An entropy bound for a polygonal well

(a) A particle in the plane has H = −∇² + N² (ħ²/2m = 1), where N = max[−2x, −x − 3y, x − y, x + y]. Enclose its lowest energy E₀.
(b) As in (a), with N = max[−2x, −x − 3y, 2x − y, x + y].
(c) As in (a), with N = max[−2x, −x − 3y, 4x − y, x + y].

Bounds are rounded outwards (lower ones down, upper ones up). Percentage gaps come from the rounded numbers as printed.

(a) Cut the polygon N ≤ 1 into triangles from the origin. The polygon's sides are
  −2x = 1 from (−1/2, 3/2) to (−1/2, −1/6): area 5/12, |∇N|² = 4
  −x − 3y = 1 from (−1/2, −1/6) to (1/2, −1/2): area 1/6, |∇N|² = 10
  x − y = 1 from (1/2, −1/2) to (1, 0): area 1/4, |∇N|² = 2
  x + y = 1 from (1, 0) to (−1/2, 3/2): area 3/4, |∇N|² = 2
So its area is A = 5/12 + 1/6 + 1/4 + 3/4 = 19/12, and |∇N|² has the mean μ = (5/3 + 5/3 + 1/2 + 3/2)/(19/12) = 64/19.

The logarithmic Sobolev inequality and Gibbs's principle give βE₀ ≥ 2 + ln(πβ/Z) for every β > 0, where Z = ∫exp(−βN²) = A/β. The best β makes the right side 2. The logarithmic Sobolev bound is E₀ ≥ 2√(π/A) = 2√(12π/19) = 4√57·√π/19 > 2.81.

The state exp(−aN²/2) has the energy μa + 1/a. The best width of the trial state gives E₀ ≤ 2√μ = 2√(64/19) = 16√19/19 < 3.68.

So 2.81 ≤ E₀ ≤ 3.68, a gap of 24% of the upper bound. A grid gives about 3.04 (uncertified).

(b) The polygon's sides are
  −2x = 1 from (−1/2, 3/2) to (−1/2, −1/6): area 5/12, |∇N|² = 4
  −x − 3y = 1 from (−1/2, −1/6) to (2/7, −3/7): area 11/84, |∇N|² = 10
  2x − y = 1 from (2/7, −3/7) to (2/3, 1/3): area 4/21, |∇N|² = 5
  x + y = 1 from (2/3, 1/3) to (−1/2, 3/2): area 7/12, |∇N|² = 2
So its area is A = 5/12 + 11/84 + 4/21 + 7/12 = 37/28, and |∇N|² has the mean μ = (5/3 + 55/42 + 20/21 + 7/6)/(37/28) = 428/111.

The logarithmic Sobolev bound is E₀ ≥ 2√(π/A) = 2√(28π/37) = 4√259·√π/37 > 3.08.

The best width of the trial state gives E₀ ≤ 2√μ = 2√(428/111) = 4√11877/111 < 3.93.

So 3.08 ≤ E₀ ≤ 3.93, a gap of 22% of the upper bound. A grid gives about 3.29 (uncertified).

(c) The polygon's sides are
  −2x = 1 from (−1/2, 3/2) to (−1/2, −1/6): area 5/12, |∇N|² = 4
  −x − 3y = 1 from (−1/2, −1/6) to (2/13, −5/13): area 17/156, |∇N|² = 10
  4x − y = 1 from (2/13, −5/13) to (2/5, 3/5): area 8/65, |∇N|² = 17
  x + y = 1 from (2/5, 3/5) to (−1/2, 3/2): area 9/20, |∇N|² = 2
So its area is A = 5/12 + 17/156 + 8/65 + 9/20 = 857/780, and |∇N|² has the mean μ = (5/3 + 85/78 + 136/65 + 9/10)/(857/780) = 4484/857.

The logarithmic Sobolev bound is E₀ ≥ 2√(π/A) = 2√(780π/857) = 4√167115·√π/857 > 3.38.

The best width of the trial state gives E₀ ≤ 2√μ = 2√(4484/857) = 4√960697/857 < 4.58.

So 3.38 ≤ E₀ ≤ 4.58, a gap of 26% of the upper bound. A grid gives about 3.72 (uncertified).